The zero-point energy of springs on a hexagon

Each site has a position x and a momentum p = −i∂/∂x. Enclose the lowest eigenvalue E₀ of
  (a) 2H = Σ pᵢ² + x₁² + x₂² + x₃² + x₄² + x₅² + x₆² + 2(x₁ − x₂)² + 2(x₁ − x₆)² + 2(x₂ − x₃)² + 2(x₃ − x₄)² + 2(x₄ − x₅)² + 2(x₅ − x₆)²
  (b) 2H = Σ pᵢ² + x₁² + x₂² + x₃² + x₄² + x₅² + x₆² + (x₁ − x₂)² + (x₁ − x₆)² + (x₂ − x₃)² + (x₃ − x₄)² + (x₄ − x₅)² + (x₅ − x₆)²
  (c) 2H = Σ pᵢ² + 3x₁² + x₂² + x₃² + 3x₄² + 3x₅² + 3x₆² + 3(x₁ − x₂)² + 3(x₁ − x₆)² + 3(x₂ − x₃)² + 3(x₃ − x₄)² + 3(x₄ − x₅)² + 3(x₅ − x₆)²

Bounds are rounded outwards (lower ones down, upper ones up), and the rounded matrix W has its diagonal lowered where the proof needs it. Percentages come from the rounded numbers as printed.

(a) The potential is xᵀKx/2, with K = [[5, −2, 0, 0, 0, −2], [−2, 5, −2, 0, 0, 0], [0, −2, 5, −2, 0, 0], [0, 0, −2, 5, −2, 0], [0, 0, 0, −2, 5, −2], [−2, 0, 0, 0, −2, 5]]. Dropping the springs gives E₀ ≥ 3, and a product of Gaussians gives E₀ ≤ ½Σ√Kᵢᵢ = 3√5 ≤ 6.7083. The exact answer is ½ tr √K, so let W be a rounded, symmetric √K. With A = ∇ + Wx and R = K − W², 2H = A†·A + ΣWᵢᵢ + xᵀRx. If R is diagonally dominant then R ⪰ 0, and ½ tr W is a lower bound. The energy of the state exp(−xᵀWx/2) exceeds that by ¼ tr(RW⁻¹), which is at most (tr R)/(4w) if W ⪰ w > 0.

Keeping only the diagonal and the bonds, take W = [[2, −0.5, 0, 0, 0, −0.5], [−0.5, 2, −0.5, 0, 0, 0], [0, −0.5, 2, −0.5, 0, 0], [0, 0, −0.5, 2, −0.5, 0], [0, 0, 0, −0.5, 2, −0.5], [−0.5, 0, 0, 0, −0.5, 2]].
Then R = [[0.5, 0, −0.25, 0, −0.25, 0], [0, 0.5, 0, −0.25, 0, −0.25], [−0.25, 0, 0.5, 0, −0.25, 0], [0, −0.25, 0, 0.5, 0, −0.25], [−0.25, 0, −0.25, 0, 0.5, 0], [0, −0.25, 0, −0.25, 0, 0.5]], whose diagonal dominates by 0, 0, 0, 0, 0, 0. So E₀ ≥ 6. Gershgorin's discs give w = 1, and E₀ ≤ 6 + 3/(4·1) = 27/4 = 6.75, which does not improve on the earlier upper bound.

Take W = [[2.1, −0.48, −0.06, −0.02, −0.06, −0.48], [−0.48, 2.1, −0.48, −0.06, −0.02, −0.06], [−0.06, −0.48, 2.1, −0.48, −0.06, −0.02], [−0.02, −0.06, −0.48, 2.1, −0.48, −0.06], [−0.06, −0.02, −0.06, −0.48, 2.1, −0.48], [−0.48, −0.06, −0.02, −0.06, −0.48, 2.1]].
Then R = [[0.1216, −0.044, −0.0012, −0.0312, −0.0012, −0.044], [−0.044, 0.1216, −0.044, −0.0012, −0.0312, −0.0012], [−0.0012, −0.044, 0.1216, −0.044, −0.0012, −0.0312], [−0.0312, −0.0012, −0.044, 0.1216, −0.044, −0.0012], [−0.0012, −0.0312, −0.0012, −0.044, 0.1216, −0.044], [−0.044, −0.0012, −0.0312, −0.0012, −0.044, 0.1216]], whose diagonal dominates by 0, 0, 0, 0, 0, 0. So E₀ ≥ 6.3. Gershgorin's discs give w = 1, and E₀ ≤ 6.3 + 0.7296/(4·1) = 6.4824.

Hence 6.3 ≤ E₀ ≤ 6.4824, a gap of 5.2% of the upper bound on what the springs add (6.4824 − 3 = 3.4824). Numerically (uncertified) E₀ ≈ 6.3778, so the upper bound has 57% of the slack.

(b) Now K = [[3, −1, 0, 0, 0, −1], [−1, 3, −1, 0, 0, 0], [0, −1, 3, −1, 0, 0], [0, 0, −1, 3, −1, 0], [0, 0, 0, −1, 3, −1], [−1, 0, 0, 0, −1, 3]]. Without springs, E₀ ≥ 3, and a product of Gaussians gives E₀ ≤ ½Σ√Kᵢᵢ = 3√3 ≤ 5.1962.

Take W = [[1.6, −0.3, 0, 0, 0, −0.3], [−0.3, 1.6, −0.3, 0, 0, 0], [0, −0.3, 1.6, −0.3, 0, 0], [0, 0, −0.3, 1.6, −0.3, 0], [0, 0, 0, −0.3, 1.6, −0.3], [−0.3, 0, 0, 0, −0.3, 1.6]].
Then R = [[0.26, −0.04, −0.09, 0, −0.09, −0.04], [−0.04, 0.26, −0.04, −0.09, 0, −0.09], [−0.09, −0.04, 0.26, −0.04, −0.09, 0], [0, −0.09, −0.04, 0.26, −0.04, −0.09], [−0.09, 0, −0.09, −0.04, 0.26, −0.04], [−0.04, −0.09, 0, −0.09, −0.04, 0.26]], whose diagonal dominates by 0, 0, 0, 0, 0, 0. So E₀ ≥ 4.8. Gershgorin's discs give w = 1, and E₀ ≤ 4.8 + 1.56/(4·1) = 5.19.

Hence 4.8 ≤ E₀ ≤ 5.19, a gap of 18% of the upper bound on what the springs add (5.19 − 3 = 2.19). Numerically E₀ ≈ 5.0322, so the lower bound has 60% of the slack.

(c) Now K = [[9, −3, 0, 0, 0, −3], [−3, 7, −3, 0, 0, 0], [0, −3, 7, −3, 0, 0], [0, 0, −3, 9, −3, 0], [0, 0, 0, −3, 9, −3], [−3, 0, 0, 0, −3, 9]]. Without springs, E₀ ≥ 1 + 2√3 ≥ 4.4641, and a product of Gaussians gives E₀ ≤ ½Σ√Kᵢᵢ = 6 + √7 ≤ 8.6458.

Keeping only the diagonal and the bonds, take W = [[2.7, −0.6, 0, 0, 0, −0.5], [−0.6, 2.3, −0.6, 0, 0, 0], [0, −0.6, 2.3, −0.6, 0, 0], [0, 0, −0.6, 2.7, −0.5, 0], [0, 0, 0, −0.5, 2.7, −0.5], [−0.5, 0, 0, 0, −0.5, 2.7]].
Then R = [[1.1, 0, −0.36, 0, −0.25, −0.3], [0, 0.99, −0.24, −0.36, 0, −0.3], [−0.36, −0.24, 0.99, 0, −0.3, 0], [0, −0.36, 0, 1.1, −0.3, −0.25], [−0.25, 0, −0.3, −0.3, 1.21, −0.3], [−0.3, −0.3, 0, −0.25, −0.3, 1.21]], whose diagonal dominates by 0.19, 0.09, 0.09, 0.19, 0.06, 0.06. So E₀ ≥ 7.7. Gershgorin's discs give w = 1.1, and E₀ ≤ 7.7 + 6.6/(4·1.1) = 9.2, which does not improve on the earlier upper bound.

Take W = [[2.8, −0.55, −0.05, 0, −0.05, −0.55], [−0.55, 2.3, −0.6, −0.05, −0.05, −0.05], [−0.05, −0.6, 2.3, −0.55, −0.05, −0.05], [0, −0.05, −0.55, 2.8, −0.55, −0.05], [−0.05, −0.05, −0.05, −0.55, 2.8, −0.55], [−0.55, −0.05, −0.05, −0.05, −0.55, 2.8]].
Then R = [[0.55, −0.255, −0.105, −0.11, −0.0525, 0.0225], [−0.255, 1.04, −0.3, −0.105, 0.1425, −0.1075], [−0.105, −0.3, 1.04, −0.255, −0.1075, 0.1425], [−0.11, −0.105, −0.255, 0.55, 0.0225, −0.0525], [−0.0525, 0.1425, −0.1075, 0.0225, 0.5475, 0.02], [0.0225, −0.1075, 0.1425, −0.0525, 0.02, 0.5475]], whose diagonal dominates by 0.005, 0.13, 0.13, 0.005, 0.2025, 0.2025. So E₀ ≥ 7.9. Gershgorin's discs give w = 1, and E₀ ≤ 7.9 + 4.275/(4·1) = 287/32 ≤ 8.9688, which does not improve on the earlier upper bound.

Hence 7.9 ≤ E₀ ≤ 8.6458, a gap of 18% of the upper bound on what the springs add (8.6458 − 4.4641 = 4.1817). Numerically E₀ ≈ 8.3081, so the lower bound has 55% of the slack.